Anticommutation bounds for the Kitaev–Ising model on a ring of 7 with a dangling site on each vertex

With Pauli matrices X, Y, Z on 14 sites, H is the sum of
ZᵢZⱼ + XᵢXⱼ on i–j = 1–7, 2–3, 4–11, 5–6
ZᵢZⱼ + YᵢYⱼ on i–j = 1–2, 3–4, 5–12, 6–7
2ZᵢZⱼ on i–j = 1–8, 2–9, 3–10, 4–5, 6–13, 7–14
Bound its lowest eigenvalue E₀.

Bounds, including those on the stars' eigenvalues, are rounded outwards (lower ones down, upper ones up). Percentages come from the printed bounds.

The 22 terms alone give E₀ ≥ −16×1 − 6×2 = −28. If strings P anticommute in pairs, (Σ cP)² = Σ c². Split H into such groups, and add up their minima:
  X₁X₇ + Y₆Y₇ + 2Z₇Z₁₄ ≥ −√6
  X₂X₃ + Y₁Y₂ + 2Z₂Z₉ ≥ −√6
  X₄X₁₁ + Y₃Y₄ + 2Z₄Z₅ ≥ −√6
  Z₅Z₆ + Y₅Y₁₂ ≥ −√2
  X₅X₆ + 2Z₆Z₁₃ ≥ −√5
  the 9 terms left, one by one, ≥ −11
So E₀ ≥ −7×1 − 3×√6 − √2 − √5 − 2×2 ≥ −21.999.

Halving some terms between two groups does better:
  0.5X₁X₇ + 0.5Y₁Y₂ + 2Z₁Z₈ ≥ −√4.5
  0.5X₁X₇ + 0.5Y₆Y₇ + 2Z₇Z₁₄ ≥ −√4.5
  0.5X₂X₃ + 0.5Y₁Y₂ + 2Z₂Z₉ ≥ −√4.5
  0.5X₂X₃ + 0.5Y₃Y₄ + 2Z₃Z₁₀ ≥ −√4.5
  0.5X₄X₁₁ + Z₃Z₄ ≥ −√1.25
  0.5X₄X₁₁ + 0.5Y₃Y₄ + Z₄Z₅ ≥ −√1.5
  Z₅Z₆ + 0.5Y₅Y₁₂ ≥ −√1.25
  0.5X₅X₆ + 0.5Y₅Y₁₂ + Z₄Z₅ ≥ −√1.5
  0.5X₅X₆ + 0.5Y₆Y₇ + 2Z₆Z₁₃ ≥ −√4.5
  the 6 terms left, one by one, ≥ −6
So E₀ ≥ −6×1 − 5×√4.5 − 2×√1.25 − 2×√1.5 ≥ −21.293.

Or split H into stars, each with half of each of one site's bonds. Their lowest eigenvalues are at least −2.159 for {1…7} and −1 for {8…14}, so E₀ ≥ −22.113.

From above, take a stabilizer state with Z₁Z₇ = Z₂Z₃ = Z₄Z₁₁ = Z₁Z₂ = Z₃Z₄ = Z₅Z₁₂ = Y₅Y₁₂ = Z₆Z₇ = Z₁Z₈ = Z₂Z₉ = Z₃Z₁₀ = Z₆Z₁₃ = Z₇Z₁₄ = −1. The other 9 terms average 0, as each anticommutes with one of these (X₁X₇ with Z₁Z₂, X₂X₃ with Z₁Z₂, X₄X₁₁ with Z₃Z₄, Z₅Z₆ with Y₅Y₁₂, X₅X₆ with Z₅Z₁₂, Y₁Y₂ with Z₁Z₇, Y₃Y₄ with Z₂Z₃, Y₆Y₇ with Z₁Z₇, …). So E₀ ≤ −5×2 − 8×1 = −18.

A Lanczos vector on 16,384 states certifies E₀ ≤ −19.49974. Relative to that upper bound, the groups are 9.2% off, the stars 13% and the stabilizer state 7.7%. A moment bound minimizes ⟨H⟩ requiring only ⟨O†O⟩ ≥ 0, for O in the span of 1 and:
  the 42 single Paulis (163 moments after symmetry): E₀ ≥ −27.255, 40% off
  the 22 terms, knowing only which anticommute (Lovász): E₀ ≥ −21.098, 8.2% off
  the terms, with their true products (218 moments): E₀ ≥ −21.098, 8.2% off
  + all strings on a site or bond (963 moments, 0.6 s): E₀ ≥ −20.225, 3.7% off
  + products of touching terms (1948 moments, 3 s): E₀ ≥ −19.5092, 0.049% off

Uncertified means of each type of term:
term | Lovász | last relaxation | a ground state
ZZ on 1–7, 2–3, 4–11, … | −0.958 | −0.771 | −0.771
XX | −0.264 | −0.322 | −0.320
ZZ on 1–2, 3–4, 5–12, … | −0.959 | −0.771 | −0.771
YY | −0.264 | −0.322 | −0.320
ZZ on 1–8, 2–9, 3–10, … | −0.943 | −0.897 | −0.898